Second-order perturbation theory made rigorous: a lower bound on the ²P° energy of In⁴⁰⁺

In In⁴⁰⁺, N = 9 electrons move around a fixed nucleus of charge Z = 49. In atomic units their nonrelativistic Hamiltonian is H = Σ h_i + Σ 1/r_ij, with h = −½∇² − Z/r and the second sum over the 36 pairs. We bound E, the lowest energy with total spin S = 1/2, orbital angular momentum L = 1 and odd parity, in the continuum and not just in a basis set. H conserves those and the z components of S and L, so we fix them all. States and levels of H always mean those of this sector. Working is shown rounded, but the final bounds have been verified in interval arithmetic from the exact integrals. Bounds on E are rounded outwards, and the windows between them come from the printed numbers. Some other working uses unrounded values, so its last digits may not match, and a number printed as zero may only be small.

Shells and pairs
The levels of h are −Z²/2n², which is −1200.5 for the K shell (1s) and −300.125 for the L shell (2s and 2p). Call everything orthogonal to them external, or X. There h ≥ −Z²/18 = −133.4. The lowest occupation of the shells is K²L⁷, with a one-electron energy of −(15/8)Z² = −4501.875. Its only ²P° term comes from the configuration 1s² 2s² 2p⁵. Call it Φ. Here are the hydrogenic pair states ψ, with the mean number of pairs that Φ has in each. The last column is the squared norm of the part of ψ/r₁₂ in which both electrons are external.
pair | number | ⟨r₁₂⟩ | ⟨1/r₁₂⟩ | both external
1s² ¹S | 1 | 0.04464 | 30.62 | 460
1s2s ¹S | 1 | 0.1259 | 11.36 | 87.3
1s2s ³S | 3 | 0.1278 | 9.209 | 2.37
1s2p ¹P° | 5/2 | 0.1043 | 12.73 | 45.3
1s2p ³P° | 15/2 | 0.1098 | 11.06 | 10.5
2s² ¹S | 1 | 0.1728 | 7.369 | 20.3
2s2p ¹P° | 5/2 | 0.1373 | 9.379 | 30.8
2s2p ³P° | 15/2 | 0.1818 | 6.508 | 3.82
2p² ¹S | 2/3 | 0.1394 | 10.62 | 78.8
2p² ³P | 6 | 0.1473 | 8.039 | 8.66
2p² ¹D | 10/3 | 0.1442 | 9.073 | 30.8
The pairs 2s² ¹S and 2p² ¹S have the same symmetry. The element between them is 0.03852 for r₁₂.

The upper bound
Summed over the pairs, the repulsion is 30.62 + 11.36 + 3·9.209 + (5/2)·12.73 + (15/2)·11.06 + 7.369 + (5/2)·9.379 + (15/2)·6.508 + (2/3)·10.62 + 6·8.039 + (10/3)·9.073 = 349.6, so the hydrogenic state has the energy −4152.3. With Z − q in place of Z in its orbitals, it has −(15/8)(Z² − q²) + 7.134(Z − q). That is least at q = 1.90, and gives E ≤ −4159.0. Hydrogenic orbitals with the separate charges 48.6 for 1s, 46.9 for 2s and 45.4 for 2p, made orthogonal in order of n, give E ≤ −4162.6.

Floors under the other states
Bazley's inequality says that 1/r₁₂ ≥ Π(Π r₁₂ Π)⁻¹Π for any projector Π on pair states. For each pair we may choose Π according to where the other electrons are, since that commutes with everything that acts on the pair. Take Π to project on the KK, KL or LL pair states, whichever makes the number of K electrons 2. The resulting Hamiltonian conserves the occupation of the shells. With two K electrons, each pair within the K and L shells keeps a repulsion of 1/⟨r₁₂⟩. The exception is 2s² ¹S with 2p² ¹S, whose 2 × 2 matrix has to be inverted. That gives them 6.169 and 7.643, with −1.704 between them. All other pairs keep nothing.

In K²L⁶X, the K and L electrons must have spin 0 or 1. Of such terms, 1s² 2s² 2p⁴ ³P keeps the least repulsion, 22.40 + 7.941 + 3·7.826 + 2·9.592 + 6·9.105 + 6.169 + 2·7.285 + 6·5.502 + (1/3)·7.643 + 4·6.788 + (5/3)·6.937 = 222.6. In the same way, each other occupation that occurs in the sector has a floor under its energy.
occupation | one-electron energy ≥ | lowest term | repulsion kept | floor
K²L⁶X | −4335.1 | 1s² 2s² 2p⁴ ³P | 222.6 | −4112.5
K²L⁵X² | −4168.4 | 1s² 2s² 2p³ ⁴S° | 171.4 | −3997.0
KL⁷X | −3434.8 | – | 0 | −3434.8
KL⁶X² | −3268.0 | – | 0 | −3268.0
L⁸X | −2534.4 | – | 0 | −2534.4
L⁷X² | −2367.7 | – | 0 | −2367.7
Of the remaining occupations that symmetry doesn't rule out, K²L⁴X³ has the lowest floor, −3874.3.
Φ itself keeps a repulsion of 280.7, for an energy of −4221.2. So far, then, E ≥ −4221.2.

Treating Φ exactly
We needn't give up any repulsion in Φ. Let μ = ⟨Φ|H|Φ⟩ = −4152.3, and let R = (H − μ)Φ be the residual. Divide the states orthogonal to Φ into parts, such that H is at least the operator that equals μ + g_c on part c, and let w_c be the squared norm of R in that part. For a state aΦ + Σ χ_c, completing the square in each χ_c gives
⟨H − μ + x⟩ ≥ x|a|² + Σ [2 Re(a⟨χ_c|R⟩) + (x + g_c)|χ_c|²] ≥ [x − Σ w_c/(x + g_c)]|a|².
So E ≥ μ − x whenever every x + g_c is positive and x ≥ Σ w_c/(x + g_c). This is the Feshbach–Schur, or Löwdin, bound. Each gap g_c is a floor less μ.

Since Φ is an eigenstate of Σ h_i, R is just the part of (Σ 1/r_ij)Φ that is orthogonal to Φ. Its weight in K²L⁵X² is 20.3 + (5/2)·30.8 + (15/2)·3.82 + (2/3)·78.8 + 6·8.66 + (10/3)·30.8 = 333. Its weight in K²L⁶X can be estimated from the spherical mean Y(r) of the potential that an outer electron feels from the others. The external part of Y times its orbital has a squared norm of ⟨Y²⟩ less the part within K and L, which is 5192 − 4704 = 488 for 2s and 6133 − 5667 = 466 for 2p. That adds up to 3304 over the outer electrons, and with exchange and the other moves it is 2831. Its whole squared norm is the variance σ² = 4170, and the lowest gap is g = 39.8. Temple's inequality would give x = σ²/g = 105. Our inequality with a single part needs x(x + 39.8) = 4170, or x = 47.7. But not all of R lies at the lowest floor. With one part for each occupation, x = 38.7:
part | weight w | gap g | w/(x + g)
K²L⁶X | 2831 | 39.8 | 36.1
K²L⁵X² | 333 | 155.3 | 1.7
KL⁷X | 256 | 717.5 | 0.3
KL⁶X² | 287 | 884.3 | 0.3
L⁸X | 3.05 | 1618 | 0.0
L⁷X² | 460 | 1785 | 0.3

Step 1
We can divide a part further by the hydrogenic shell n of its external electrons, counting the continuum as n = ∞. Beyond shell n, each has h ≥ −Z²/2(n + 1)². At each step we try separating the next shell wherever we can, as far as n = 4 for one external electron and n = 3 for two.

Fixing the angular momentum l of a lone external electron fixes the parity of the others and limits their L, which can rule out their lowest term. In each part of K²L⁶X that isn't yet divided by l, we try separating the l with the most weight among those that would raise the floor.

The Hamiltonian H′ behind the floors discards D = H − H′ ≥ 0, whose mean in Φ is Δ = 349.6 − 280.7 = 68.9. With P = |Φ⟩⟨Φ|, our bound amounts to dropping (1 − P)D(1 − P). If we drop (1 − τP)D(1 − τP) instead, R is multiplied by τ, and Φ loses (1 − τ)²Δ. Writing s = Σ w_c/(x + g_c), the condition becomes x ≥ (1 − τ)²Δ + τ²s, which at the best τ is x ≥ sΔ/(s + Δ).

Of the seven divisions that we try, we list the best two.
try | x falls by
separate n = 3 in K²L⁶X | 7.5
separate l = 0 in K²L⁶X | 0.4
use the discarded repulsion | 11.5
So we use the discarded repulsion. Then x = 27.2, with s = 45.0.

Step 2
Of the seven divisions that we try, we list the best three.
try | x falls by
separate n = 3 in K²L⁶X | 4.4
separate l = 0 in K²L⁶X | 0.3
separate n = 3 in K²L⁵X² | 0.2
So we separate n = 3 in K²L⁶X. Then x = 22.9, with:
part | weight w | gap g | w/(x + g)
K²L⁶X with n = 3 for X | 1042 | 39.8 | 16.6
K²L⁶X with n ≥ 4 for X | 1789 | 98.2 | 14.8

Step 3
The floors don't need any repulsion in Φ. So where Π would put a pair's electron back in the L shell to make K²L⁷, we can instead project on pairs with that electron in shell n = 3. The largest eigenvalue of r₁₂ is under 13.62/Z with a K partner and 16.81/Z with an L partner, so that shell's floor in K²L⁶X rises by 49(2/13.62 + 6/16.81) = 24.7. But Φ then keeps only its KK repulsion, so Δ grows to 327.2.

Of the eight divisions that we try, we list the best three.
try | x falls by
separate l = 0 in K²L⁶X with n = 3 for X | 0.1
separate n = 4 in K²L⁶X | 0.9
separate n = 3 in K²L⁵X² | 0.2
let the n = 3 electron of K²L⁶X feel the repulsion | −3.4
So we separate n = 4 in K²L⁶X. Then x = 22.0, with:
part | weight w | gap g | w/(x + g)
K²L⁶X with n = 4 for X | 285 | 98.2 | 2.4
K²L⁶X with n ≥ 5 for X | 1503 | 125.2 | 10.2

Step 4
Of the eight divisions that we try, we list the best three.
try | x falls by
separate l = 0 in K²L⁶X with n = 3 for X | 0.1
separate l = 0 in K²L⁶X with n ≥ 5 for X | 0.0
separate n = 3 in K²L⁵X² | 0.2
let the n = 3 electron of K²L⁶X feel the repulsion | −2.8
We keep a try only if it lowers x by at least 1.2%, before rounding. Here none does, so we stop.

The proof
Take x = 22.0. The lowest gap of any state is 39.8, so every x + g_c is positive, and Σ w_c/(x + g_c) = 1042.2/61.797 + 285.25/120.15 + 1503.3/147.17 + 333.21/177.29 + 256.12/739.53 + 286.69/906.26 + 3.0541/1639.9 + 459.99/1806.6 = 32.25. With Δ = 68.91, that makes sΔ/(s + Δ) = 21.97 ≤ x. So E ≥ μ − 22.0, with μ ≥ −4152.3.

Result
−4174.3 ≤ E ≤ −4162.6. The window of 11.7 is 3.3% of the hydrogenic state's repulsion, where Bazley's inequality alone left 58.6.